Bounds on the magnetization curve of the spin-1/2 Heisenberg antiferromagnet on the diamond-decorated honeycomb lattice, J = (1/2, 1)

Spins 1/2 sit on the infinite honeycomb lattice with every bond replaced by a bonded pair of sites, each joined to both its ends. Its 2D cell has eight sites (A1, A2, B1 to B6), and B3(−1,0) is B3 shifted by (−1,0) cells. Each cell's 15 bonds form two symmetry classes:
class 1, J₁ = 1/2: A1–B1, A1–B2, A1–B3(−1,0), A1–B4(−1,0), A1–B5, A1–B6, A2–B1, A2–B2, A2–B3, A2–B4, A2–B5(0,1), A2–B6(0,1) (making a connected net)
class 2, J₂ = 1: B1–B2, B3–B4, B5–B6 (making dimers)
H = Σ J Sᵢ·Sⱼ − h Σ Sᶻᵢ counts each bond once, with ħ = 1. Bound the ground-state energy per site e at every h ≥ 0, and the field h* at which all spins become polarized.

Decimal bounds and ranges are rounded outwards (lower ends down, upper ends up). Nonzero gaps and the trial energy's size come from the rounded bounds.

Let c₁, c₂ be the mean of ⟨S·S⟩ over each class, and m that of ⟨Sᶻ⟩, which by site letter is m = (1/4)m(A) + (3/4)m(B). Then e = (3/4)c₁ + (3/8)c₂ − hm. A piece with total spin T has Tᶻ ≤ T, so any rising line under its levels, plotted against T, is an operator inequality in Tᶻ. Averaged over the piece's symmetry copies, it holds for these means in any state. S₁, S₂, … are a piece's spins as listed, and a sum of spins shares its letter with its quantum number.

The bond A1–B1 has levels −3/4, 1/4 at T = 0, 1, so c₁ ≥ max[−3/4, m(A) + m(B) − 3/4].
The bond B1–B2 likewise gives c₂ ≥ max[−3/4, 2m(B) − 3/4].
(a) On the triangle {A2, B1, B2}, T = S₁+S₂+S₃ gives S₁·S₂ + S₁·S₃ + S₂·S₃ = (1/2)T(T+1) − 9/8. Its lowest level for each T is −3/4, 3/4 at T = 1/2, 3/2, and Tᶻ averages to m(A) + 2m(B). So
  2c₁ + c₂ ≥ max[−3/4, (3/2)m(A) + 3m(B) − 3/2].
(b) On the six-arm star {A1, B1, B2, B5, B6, B3(−1,0), B4(−1,0)}, K = S₂+…+S₇ and T = S₁+K give S₁·K = (1/2)T(T+1) − (1/2)K(K+1) − 3/8. Its lowest level for each T is −1, −3/2, −2, 3/2 at T = 1/2, 3/2, 5/2, 7/2, and Tᶻ averages to m(A) + 6m(B). So
  6c₁ ≥ max[−2, (7/2)m(A) + 21m(B) − 43/4].

Minimizing e under these, with c₁ ≤ 1/4, c₂ ≤ 1/4, |m(A)| ≤ 1/2 and |m(B)| ≤ 1/2, gives a broken line:
h | optimal c₁, c₂ | optimal m(A), m(B) | e ≥
0 to 9/7 | −1/3, −1/12 | −1/6, 1/3 | −9/32 − (5/24)h
9/7 to 15/7 | −1/3, 1/6 | −1/4, 11/24 | −3/16 − (9/32)h
above 15/7 | 1/4, 1/4 | 1/2, 1/2 | 9/32 − (1/2)h
As e is concave in h, and its slope is at least −1/2, only the corners need proof, each by a positive combination of the inequalities:
  h = 0: e = (3/8)(2c₁ + c₂) ≥ −9/32
  h = 9/7: e = (9/56)(c₂ − 2m(B)) + (3/28)(4c₁ + 2c₂ − 3m(A) − 6m(B)) + (9/28)c₁ ≥ −27/224 − 9/28 − 3/28 = −123/224
  h = 15/7: e = (9/112)(c₂ − 2m(B)) + (33/224)(4c₁ + 2c₂ − 3m(A) − 6m(B)) + (3/224)(12c₁ − 7m(A) − 42m(B)) ≥ −27/448 − 99/224 − 129/448 = −177/224

Trial states give upper bounds. In the cone state the spins have azimuth 0° at A1, 0° at A2, 120° at B1, 240° at B2, 120° at B3, 240° at B4, 120° at B5, 240° at B6 in every cell, and one polar angle θ. So e ≤ −(9/64) sin²θ + (9/32) cos²θ − (1/2)h cos θ, which is least at cos θ = (16/27)h, up to 1.
State 1 has each class-2 bond at its lowest level with T = Tᶻ = 0, and the other spins up: c₁ = 0, c₂ = −3/4 and m = 1/8, so e ≤ −9/32 − (1/8)h.
State 2 has all spins up: c₁ = 1/4, c₂ = 1/4 and m = 1/2, so e ≤ 9/32 − (1/2)h.

The pieces are added one at a time below. Gaps are relative to 0.281, the size of the trial energy at h = 0. The last column is what the inequalities allow once e is at most the trial energy, before that is rounded.
h | e ≥ from bonds | with (a) | with (b) | e ≤ | gap | m over its saturated value
0 | −0.844 | −0.282 | −0.282 | −0.281 (state 1) | 0% (both are −9/32) | ≤ 0.42
0.5 | −0.844 | −0.407 | −0.386 | −0.343 (state 1) | 15% | 0.25 to 0.53
1 | −0.844 | −0.532 | −0.490 | −0.406 (state 1) | 30% | 0.25 to 0.68
1.5 | −0.844 | −0.657 | −0.610 | −0.473 (cone) | 49% | 0.25 to 0.99
2 | −0.969 | −0.782 | −0.750 | −0.718 (state 2) | 11% | 0.47 to 1.00

Above h = 15/7 the lower bound equals the polarized state's energy, so h* ≤ 15/7. The cone is lower than that state up to h = 27/16. Small tilts εu, with u = 3, 3, −1, −1, −1, −1, −1, −1 on A1, A2, B1, B2, B3, B4, B5, B6, do better. As Σ(uᵢ − uⱼ)² is 192 and 0 by class, they change a cell's energy by ε²/2 times hΣSᵢuᵢ² − ΣJSᵢSⱼ(uᵢ − uⱼ)² = 12h − 24, which is negative for h < 2. So 2.000 ≤ h* ≤ 2.143.